Ground-state energy in 10 dimensions of matter with the Gaussian core exp(−2r²)

Identical classical particles lie in 10 dimensions at mean density 1, with the pair energy v(r) = exp(−2r²). Bound e₀, the infimum of the energy per particle e over all periodic configurations, with any cell and any number of particles in it.

Bounds are rounded outwards (lower ones down, upper ones up). Gaps come from the printed bounds.

Write v = s + w with s ≥ 0 and ŵ ≥ 0. This Gaussian has v̂(0) = (π/2)⁵ = 9.563, more than v(0) = 1, so take w = v and s = 0. Poisson summation gives
e = b + ½ Σ n s(r) + ½ Σ m ŵ(k),
where n is the mean number of partners at distance r, m ≥ 0 is the Bragg intensity at |k| > 0 (1 for each reciprocal vector of a lattice), and transforms use exp(−2πik·x). Both sums are nonnegative, as in Onsager's argument, so e₀ ≥ b = [ŵ(0) − w(0)]/2 ≈ (9.563115 − 1)/2, which rounds down to 4.281557.

Crystals, with the nonzero sum taken over all shells and its tail bounded:
crystal | first two r (n) | first two k (m) | ½ Σ m ŵ | e, at most
D₁₀⁺ | 1.414 (180), 1.581 (512) | 1.414 (180), 1.581 (512) | 0.0553 | 4.3369
D₁₀* | 1.072 (20), 1.516 (180) | 1.32 (180), 1.866 (3380) | 0.1603 | 4.4419
A₁₀* | 1.075 (22), 1.442 (110) | 1.254 (110), 1.774 (1980) | 0.2248 | 4.5064
D₁₀ | 1.32 (180), 1.866 (3380) | 1.072 (20), 1.516 (180) | 0.3441 | 4.6257
A₁₀ | 1.254 (110), 1.774 (1980) | 1.075 (22), 1.442 (110) | 0.3739 | 4.6555
ℤ¹⁰ | 1 (20), 1.414 (180) | 1 (20), 1.414 (180) | 0.7340 | 5.0156

The sums can't both be small. For any radial Schwartz function g, Σ n g(r) − Σ m ĝ(k) = ĝ(0) − g(0), so g ≤ s and ĝ ≥ −ŵ give Cohn and Kumar's bound e₀ ≥ b + [ĝ(0) − g(0)]/2. One shell, the same in r and k, satisfies this identity for every cubic in x = πr² times e⁻ˣ if 2x² − 21x + 42 = 0 and n = m = eˣ/((2/5)x − 1). The larger root is x = 7.812, so r = 1.5769 and n = 1162. A cubic can thus gain at most (1162/2)(0 + 4.483×10⁻⁵), which rounds up to 0.0261. With x = πr² and y = πk², the transform takes x, x², x³ times e⁻ˣ to 5 − y, 30 − 12y + y², 210 − 126y + 21y² − y³ times e⁻ʸ. So
g = (−0.122 − 0.0274x + 0.0128x² − 0.00094x³) e⁻ˣ has
ĝ = (−0.0724 − 0.00776y − 0.00694y² + 0.00094y³) e⁻ʸ.
Interval arithmetic proves both inequalities for this pair, which gains 0.0248: e₀ ≥ 4.306.

Optimized polynomials, verified in the same way. Gaps are relative to the correlation energy, 0.4447, by which the upper bound undercuts the 4.7816 of uncorrelated particles. The shells (uncertified) are the first with a weight over 0.001 in the relaxed optimum, the cheapest n, m ≥ 0 that obey Poisson's formula to that degree. No configuration need have them.
degree | r (n) | k (m) | lower bound | gap | seconds
3 | 1.577 (1162) | 1.577 (1162) | 4.3076 | 6.6% | 0.05
7 | 1.521 (723), 2.153 (1.64×10⁴) | 1.521 (723), 2.152 (1.64×10⁴) | 4.3196 | 3.9% | 0.06
11 | 1.509 (649), 2.086 (1.03×10⁴) | 1.509 (649), 2.086 (10338) | 4.3225 | 3.2% | 0.07
19 | 1.505 (626), 2.062 (8640) | 1.505 (626), 2.062 (8640) | 4.3235 | 3.0% | 0.1
31 | 1.504 (624), 2.06 (8464) | 1.504 (624), 2.06 (8464) | 4.3236 | 3.0% | 0.2
So 4.3236 ≤ e₀ ≤ 4.3369.

On the D₁₀⁺ crystal, the slack n (s − g)/2 or m (ŵ + ĝ)/2 of the last g is shared as 18.0% at r = 1.414, 9.1% at r = 1.581, 1.6% at r = 2, 48.2% at k = 1.414, 18.0% at k = 1.581, 2.0% at k = 2 and 3.1% farther out.